Weighted Anderson clusters for the spin-½ Heisenberg dimer–plaquette chain

Each cell n ∈ ℤ has spins aₙ, bₙ, cₙ and dₙ of length ½ (ħ = 1), and

H = Σₙ [aₙ·bₙ + aₙ·cₙ + bₙ·dₙ + cₙ·dₙ − 0.75 bₙ·cₙ + 0.5 dₙ·aₙ₊₁].

Bound the ground-state energy per cell, e, by sharing each coupling among its copies in a finite cluster, equally and then optimally.

Gaps and percentage ranges come from the printed, rounded bounds, and the ranges are rounded outwards (lower ends down, upper ends up).

If the translates of K add up to H, then e is at least K's lowest level. All bounds are verified and rounded outwards. On the consecutive sites a₁, b₁, c₁, d₁, a₂ (written a₁…a₂), equal shares give

K = a₁·b₁ + a₁·c₁ + b₁·d₁ + c₁·d₁ − (3/4) b₁·c₁ + (1/2) d₁·a₂.

The sectors of K begin at −2.234 for total spin ½ (5 multiplets), −1.148 for 3/2 (4) and 0.9375 for 5/2 (1). So e ≥ −2.234.

On a₁…a₃, equal shares give

K = (1/2) (a₁·b₁ + a₂·b₂ + a₁·c₁ + a₂·c₂ + b₁·d₁ + b₂·d₂ + c₁·d₁ + c₂·d₂) − (3/8) (b₁·c₁ + b₂·c₂) + (1/4) (d₁·a₂ + d₂·a₃).

The sectors of K begin at −2.2211 for total spin ½ (42 multiplets), −1.761 for 3/2 (48), −1.163 for 5/2 (27), −0.164 for 7/2 (8) and 0.9375 for 9/2 (1). So e ≥ −2.222.

The lowest multiplet has ⟨a₁·b₁⟩ = −0.500 and ⟨a₂·b₂⟩ = −0.492; ⟨a₁·c₁⟩ = −0.500 and ⟨a₂·c₂⟩ = −0.492; ⟨b₁·d₁⟩ = −0.494 and ⟨b₂·d₂⟩ = −0.476; ⟨c₁·d₁⟩ = −0.494 and ⟨c₂·d₂⟩ = −0.476; ⟨d₁·a₂⟩ = −0.09 and ⟨d₂·a₃⟩ = −0.20. To first order, moving part of a positive coupling to a copy with a higher mean raises the level. Optimizing and rounding gives

K = 0.05 a₁·b₁ + 0.95 a₂·b₂ + 0.05 a₁·c₁ + 0.95 a₂·c₂ + 0.4 b₁·d₁ + 0.6 b₂·d₂ + 0.4 c₁·d₁ + 0.6 c₂·d₂ − 0.375 b₁·c₁ − 0.375 b₂·c₂ + 0.35 d₁·a₂ + 0.15 d₂·a₃.

The sectors of K begin at −2.20933 for total spin ½, −2.142 for 3/2, −1.573 for 5/2, −0.792 for 7/2 and 0.9375 for 9/2. So e ≥ −2.2094. This cluster's −2.2092 in the table below uses the shares before rounding.

Matrix-product states of bond dimension χ give e ≤ −1.832 (χ = 2), −2.20731 (χ = 4), −2.20798 (χ = 8) and −2.20799 (χ = 16 to 48). For 15 of the 34 clusters tried, picked by their results, the table has the lower bound with equal shares, that level's total spin, and the bound with optimized shares. A gap is the distance to −2.20799 as a fraction of |e| ≈ 2.20799.

cluster | spins | states | equal shares | total spin | gap | optimized | gap | time
a₁…a₂ | 5 | 32 | −2.234 | ½ | 1.2% | −2.234 | 1.2% | 0.01 s
d₁…a₃ | 6 | 64 | −2.2134 | 1 | 0.25% | −2.2134 | 0.25% | 0.02 s
a₁…c₂ | 7 | 128 | −2.2170 | ½ | 0.41% | −2.2134 | 0.25% | 0.04 s
b₁…a₃ | 8 | 256 | −2.224 | 0 | 0.73% | −2.2134 | 0.25% | 0.04 s
a₁…a₃ | 9 | 512 | −2.222 | ½ | 0.63% | −2.2092 | 0.055% | 0.1 s
b₁…b₃ | 9 | 512 | −2.361 | ½ | 6.9% | −2.2119 | 0.18% | 0.1 s
c₁…c₃ | 9 | 512 | −2.361 | ½ | 6.9% | −2.2119 | 0.18% | 0.1 s
d₁…d₃ | 9 | 512 | −2.222 | ½ | 0.63% | −2.2092 | 0.055% | 0.1 s
b₁…c₃ | 10 | 1024 | −2.2098 | 1 | 0.082% | −2.2090 | 0.046% | 0.05 s
a₁…c₃ | 11 | 2048 | −2.2131 | ½ | 0.23% | −2.20852 | 0.024% | 0.4 s
b₁…d₃ | 11 | 2048 | −2.2131 | ½ | 0.23% | −2.20852 | 0.024% | 0.4 s
b₁…a₄ | 12 | 4096 | −2.2138 | 1 | 0.26% | −2.20830 | 0.014% | 0.3 s
a₁…a₄ | 13 | 8192 | −2.2168 | ½ | 0.40% | −2.20823 | 0.011% | 0.8 s
b₁…c₄ | 14 | 16384 | −2.20878 | 0 | 0.036% | −2.20827 | 0.013% | 3 s
d₁…a₅ | 14 | 16384 | −2.2119 | 1 | 0.18% | −2.20814 | 0.0068% | 4 s

So −2.20814 ≤ e ≤ −2.20799. The lower bound comes from the row d₁…a₅, by a separate certificate that is not printed. Optimized, a₁…c₃ already beats the −2.20878 of 14 spins with equal shares. The cluster c₁…c₃, which cuts a₁·c₁, b₁·d₁, b₁·c₁ on the left and b₃·d₃, c₃·d₃ on the right, leaves an optimized gap of 0.00391, which is 3.2 times the 0.00121 of a₁…a₃, which cuts d₀·a₁ on the left and a₃·b₃, a₃·c₃ on the right. On b₁…d₃ optimizing gains 0.00458. With the rest kept equal, reweighting aₙ·bₙ, aₙ·cₙ, bₙ·dₙ and cₙ·dₙ alone recovers over 99.9% of the unrounded gain; bₙ·cₙ alone, under 0.1%; dₙ·aₙ₊₁ alone, under 0.1%.

On d₁…a₅, the rounded shares below, listed from left to right, prove e ≥ −2.20815. This cluster's −2.20814 in the table above uses the shares before rounding. At the optimum, some state of the lowest level gives all copies of a term one mean. The means are uncertified.

term | copies' means at equal shares | new shares | common mean at the optimum | trial state
aₙ·bₙ | −0.49, −0.50, −0.50 | 0.15, 0.52, 0.33 | −0.494 | −0.494
aₙ·cₙ | −0.49, −0.50, −0.50 | 0.15, 0.52, 0.33 | −0.494 | −0.494
bₙ·dₙ | −0.50, −0.50, −0.49 | 0.33, 0.51, 0.16 | −0.494 | −0.494
cₙ·dₙ | −0.50, −0.50, −0.49 | 0.33, 0.51, 0.16 | −0.494 | −0.494
bₙ·cₙ | 0.25, 0.25, 0.25 | −0.25, −0.25, −0.25 | 0.250 | 0.250
dₙ·aₙ₊₁ | −0.14, −0.06, −0.06, −0.14 | 0.04, 0.21, 0.21, 0.04 | −0.086 | −0.086

The classical energy is −1.3125, so fluctuations deepen it by 68.2 to 68.3%. Linear spin-wave theory gives −2.0179, above [−2.20814, −2.20799].